Zero-point energy of ²³Na²⁰⁹Bi from local energies

The ³Σ⁻ state of ²³Na²⁰⁹Bi, not rotating and with electron spin ignored, is modelled in cm⁻¹ on the whole line by

H = −0.674 d²/dx² + V, V = 12730y² − 700y³ + 700y⁴, y = 1 − e⁻ˣ < 1.

Here x = 0.91(r − 3.025) for a bond length r in Å, and the reduced mass 20.711 u gives the kinetic coefficient K = 0.674. V was fitted to CCSD(T)/def2-TZVPP energies from 2.65 to 3.48 Å (rms error 0.4 cm⁻¹ about its unrounded minimum) and made to keep a single well outside that range; the rounded numbers define H.

Enclose the lowest eigenvalue E₀, and test the spectroscopic formulas for ²³Na²⁰⁹Bi against it. All claims are about this model, not about experiment.

Bounds, including any figure marked "at least", are rounded outwards (lower ones down, upper ones up). Slacks and percentages come from the printed numbers.

Expanding, V = 12730(x² − 1.055x³ + 0.7208x⁴ + …). Perturbation theory then gives levels Y₀₀ + ωₑ(v + ½) − ωₑxₑ(v + ½)², with ωₑ = 2√(0.674·12730) = 185.2567947, ωₑxₑ = 0.6778212 and Dunham's constant Y₀₀ = 0.0180852.

A Morse curve D(y − η)² has levels (2v + 1)√(KD)(1 − η) − K(v + ½)². With D = 12555 and η = 0, V minus that curve is about 175y² − 700y³ + 700y⁴, which is at least −0.001 (lowest at y = 0.000). So

E₀ ≥ √(0.674·12555) − 0.674/4 − 0.001 ≥ 91.82.

For A = d/dx + W(y), H = K A†A + U with U = V − KW² + K(1 − y)dW/dy, so E₀ ≥ min U. A linear W repeats the Morse comparison. A term wy² in W would cancel the −700y³ at w ≈ −3.78, and keeps U bounded below for |w| < √(700/0.674) = 32.2. Take

W = −0.52746 + 137.47y − 3.77y²,
U ≈ 92.4673 + 0.006641y − 4.851y² − 1.383y³ + 690.4y⁴.

U has minima 92.4586 at y = −0.059 and 92.4588 at y = 0.060, so E₀ ≥ 92.458. That removes 97% of the Morse bound's slack. It is still 0.019 under the best upper bound below, 92.4769283. In an uncertified grid solution the discarded K⟨A†A⟩ accounts for 1.0×10⁻⁵ cm⁻¹, and the rest is the mean of U above the bound.

From above, take φ = exp(−136.96x − 137.5e⁻ˣ). Integrating by parts, 275⟨yⁿ⁺¹⟩ = (1.08 − n)⟨yⁿ⟩ + n⟨yⁿ⁻¹⟩, so ⟨y⟩ = 0.003927, ⟨y²⟩ = 0.0036375061, ⟨y³⟩ = 1.6393×10⁻⁵ and ⟨y⁴⟩ = 3.9567×10⁻⁵. The kinetic energy is 0.674·136.96/2, and

E₀ ≤ ⟨H⟩ ≈ 46.155520 + 46.305453 − 0.011475 + 0.027697, at most 92.47720.

The local energy Hφ/φ ≈ 92.478 + 7.414y − 12.81y² − 700y³ + 700y⁴ has variance σ² = 0.15404. Also V ≥ 12560(y − 0.0001)² − 0.1, which puts E₁ above 274.3. Temple's inequality, E₀ ≥ ⟨H⟩ − σ²/(E₁ − ⟨H⟩), then lowers ⟨H⟩ by 0.15404/(274.3 − 92.47720) ≈ 0.000847, to E₀ ≥ 92.47634.

Now multiply φ by a polynomial F(y). Any positive ψ gives Barta's bound E₀ ≥ min Hψ/ψ, which is the factorization with W = −ψ′/ψ; a linear program chooses F for it. Temple's bound uses the F of lowest energy (Ritz's). Each slack is the distance below 92.4769283, relative to the anharmonic shift |E₀ − ωₑ/2| = 0.151.

degree ≤ | Barta | slack | Temple | slack | Ritz (upper) | time
0 | 16.95 | 50000% | 92.47634 | 0.39% | 92.47720 | 200 ms
2 | 73.38 | 12600% | 92.47637 | 0.37% | 92.47719 | 300 ms
4 | 87.07 | 3580% | 92.4769282 | 6.6×10⁻⁵% | 92.4769283 | 500 ms
6 | none better | – | 92.4769282 | 6.6×10⁻⁵% | 92.4769283 | 800 ms
8 | none better | – | 92.4769282 | 6.6×10⁻⁵% | 92.4769283 | 1.3 s

As x → ∞ (y → 1) the local energy tends to V(1) − Kp² = 12730 − 0.674·136.96² = 87.0799616 for every F that is positive at y = 1, because φ decays faster than the true state. No Barta bound of this form can pass that value.

No Barta bound in the table passes Temple's for φ alone. For ²³Na²⁰⁹Bi the best enclosure is 92.4769282 ≤ E₀ ≤ 92.4769283 cm⁻¹. Hence ωₑ/2 = 92.628 is too high by at least 0.15, ωₑ/2 − ωₑxₑ/4 = 92.4589 is too low by at least 0.017 and ωₑ/2 − ωₑxₑ/4 + Y₀₀ = 92.4770273 is too high by at least 9.8×10⁻⁵.

Gaps and ratios use the printed bounds unless stated. Intermediate decimals and uncertified values are each rounded from full precision. The final lower bound is the table's at degree 4, and the worked certificates are lower rungs.